Is there a complete gap above band 2 of a tetragonal lattice with space group P4₂/nmc?

An atom in the infinite continuum has H = −∇² + V with

V = 2 (sin x sin z − sin y sin z) − (cos 2x cos z − cos 2y cos z).

The coordinates are the phases bᵢ·r of the cell's reciprocal basis, so ∇² = ∂x² + ∂y² + 1.5∂z², with energies in units of ħ²b₁²/2m. Reciprocal vectors G = (h, j, l) have integer entries, and |G|² = h² + j² + 1.5l². Bound Δ = min E₃(k) − max E₂(k), over the whole Brillouin zone of the primitive cell.

Bounds are rounded outwards (lower ones down, upper ones up), and squared distances are rounded up. Percentages and bounds on Δ come from the printed numbers, unless marked “before rounding” or “by slope”.

Term by term V ≥ −(2×2 + 1×2) = −6, and subdividing the cell proves V ≥ v = −4.01. Treated as separate oscillators (uncertified), the wells give Δ ≈ 2.0.

well at (in units of π) | per primitive cell | V | curvatures κ | quanta √(2κ) | lowest level
(3/2, 1/2, 1/2) | 2 | −4.00 | 2.00, 2.00, 6.00 | 2.00, 2.00, 3.46 | −0.27

Symmetry and time reversal leave 1/16 of the zone, a polyhedron with corners Γ = (0, 0, 0), X = (1/2, 0, 0), Z = (0, 0, 1/2), M = (1/2, 1/2, 0), R = (1/2, 0, 1/2) and A = (1/2, 1/2, 1/2), where |k|² ≤ 7/8. Plane waves up to a cutoff give upper bounds. On the rest H(k) ≥ d(G) = (|G| − |k|max)² − 4.01. If every d exceeds 0.6, subtracting Σ V|G⟩⟨G|V/(d − 0.6) over them (Schur) gives a lower matrix, whose levels below 0.6 are lower bounds at every k. Where a coarse search puts the edges, the two matrices give:

G² up to | waves | least d | E₂ at Γ | E₃ at M
4 | 31 | (√5 − 0.935)² − 4.01 ≈ −2.3 | ≤ −0.525, no lower bound | ≤ 0.319, no lower bound
7 | 73 | (√8 − 0.935)² − 4.01 ≈ −0.4 | ≤ −0.708, no lower bound | ≤ 0.108, no lower bound
11.5 | 153 | (√13 − 0.935)² − 4.01 ≈ 3.1 | [−0.752, −0.735] | [0.061, 0.079]
18.5 | 291 | (√19 − 0.935)² − 4.01 ≈ 7.7 | [−0.74028, −0.73949] | [0.0729, 0.0744]

With 291 waves, the symmetry points and corners show that Δ ≤ 0.075 + 0.741 = 0.816:

k | levels for V = 0 | lower bands, roughly | E₂ | E₃
Γ | 0, 1 (×4) | −0.95 | [−0.741, −0.739] | [0.365, 0.366]
X | 1/4 (×2), 5/4 (×4) | −0.84 | [−0.844, −0.842] | [0.315, 0.318]
Z | 3/8 (×2), 11/8 (×8) | −0.84 | [−0.838, −0.836] | [0.490, 0.492]
M | 1/2 (×4) | −0.82 | [−0.820, −0.818] | [0.072, 0.075]
R | 5/8 (×4) | −0.82 | [−0.821, −0.819] | [0.314, 0.316]
A | 7/8 (×8) | −0.80 | [−0.804, −0.801] | [0.352, 0.355]

In between, use that H(k) − |k|² is affine in k. Cut the domain into eight cells and freeze the two lowest states of each centre. Their top Ritz value is at least E₂ and convex in k, so the corners prove E₂ ≤ −0.575:

corners (worst 6 cells) | top Ritz value there
Γ, X, M, (1/4, 1/4, 1/4) | −0.575, −0.740, −0.659, −0.717
(1/4, 1/4, 1/4), X, M, A | −0.737, −0.676, −0.721, −0.590
Γ, Z, (1/4, 0, 1/4), (1/4, 1/4, 1/4) | −0.603, −0.691, −0.756, −0.731
(1/4, 1/4, 1/4), X, R, A | −0.737, −0.645, −0.722, −0.622
Γ, X, (1/4, 0, 1/4), (1/4, 1/4, 1/4) | −0.625, −0.722, −0.748, −0.723
(1/4, 1/4, 1/4), Z, R, A | −0.721, −0.686, −0.737, −0.640

For E₃, cut the domain afresh, and in each cell add to the lower matrix a large multiple of the projector on the centre's two lowest states. That has rank two, so the least eigenvalue μ is still at most E₃. For any point c, μ − |k − c|² is concave in k, so its least value at the corners bounds the whole cell. With rounded entries this gives E₃ ≥ 0.003:

corners (worst 6 cells) | μ there | c | squared distance to c | least difference
(1/4, 1/4, 0), (1/2, 1/4, 0), M, (1/4, 1/4, 1/4) | 0.171, 0.134, 0.003, 0.238 | M | 0.125, 0.063, 0, 0.219 | 0.003
(1/4, 1/4, 1/4), X, M, A | 0.227, 0.282, 0.028, 0.282 | (0.5, 0.5, 0.08) | 0.169, 0.260, 0.010, 0.265 | 0.017
Γ, X, R, (1/4, 1/4, 1/4) | 0.247, 0.266, 0.193, 0.204 | (0.27, 0, 0.27) | 0.183, 0.163, 0.133, 0.064 | 0.060
Γ, Z, R, (1/4, 1/4, 1/4) | 0.320, 0.453, 0.171, 0.234 | (0.31, 0, 0.31) | 0.241, 0.151, 0.091, 0.072 | 0.079
(1/4, 1/4, 1/4), X, R, A | 0.204, 0.292, 0.280, 0.237 | (0.5, 0.27, 0.27) | 0.064, 0.183, 0.153, 0.133 | 0.104
(1/4, 1/4, 0), X, (1/2, 1/4, 0), (1/4, 1/4, 1/4) | 0.147, 0.287, 0.145, 0.211 | (0.38, 0.25, 0.04) | 0.020, 0.080, 0.017, 0.084 | 0.127

Conversely, E₂ ≥ −0.74028 at Γ and E₃ ≤ 0.0744 at M, so Δ ≤ 0.81468. The slack is the distance to that, as a share of its size. Now bisect the worst cell repeatedly, each half keeping its parent's bound if that is better. Here the corner values and distances aren't rounded. For comparison, the last column uses only that √(E + 4.01) has slope at most 1 in k, with at least as many cells.

cells | max E₂ ≤ | min E₃ ≥ | Δ ≥ | slack | time | Δ ≥, by slope
3 + 3 | −0.437 | −0.079 | 0.358 | 56% | 0.2 s | −3.160
8 + 8 | −0.575 | 0.003 | 0.578 | 29% | 0.6 s | −2.233
40 + 40 | −0.711 | 0.072 | 0.783 | 3.9% | 3.4 s | −0.910
200 + 40 | −0.7393 | 0.0721 | 0.8114 | 0.40% | 6.1 s | −0.041

So 0.8114 ≤ Δ ≤ 0.81468, and the gap is complete. Before rounding, the cutoff's uncertainty in the two levels behind the upper bound makes up 67% of this interval. Discarding the cells whose bounds rule them out puts the minimum within 0.12 of M, up to symmetry. The oscillator estimate is about 2.5 times the gap.

The same proof at other depths gives:

V scaled by | max E₂ | min E₃ | Δ
0.25 | [0.764, 0.766] | [0.471, 0.476] | [−0.295, −0.288]
0.5 | [0.327, 0.329] | [0.399, 0.401] | [0.070, 0.074]
0.75 | [−0.183, −0.181] | [0.268, 0.269] | [0.449, 0.452]
1 | [−0.74028, −0.7393] | [0.0721, 0.0744] | [0.8114, 0.81468]

The gap opens between 0.25 and 0.5 times this depth.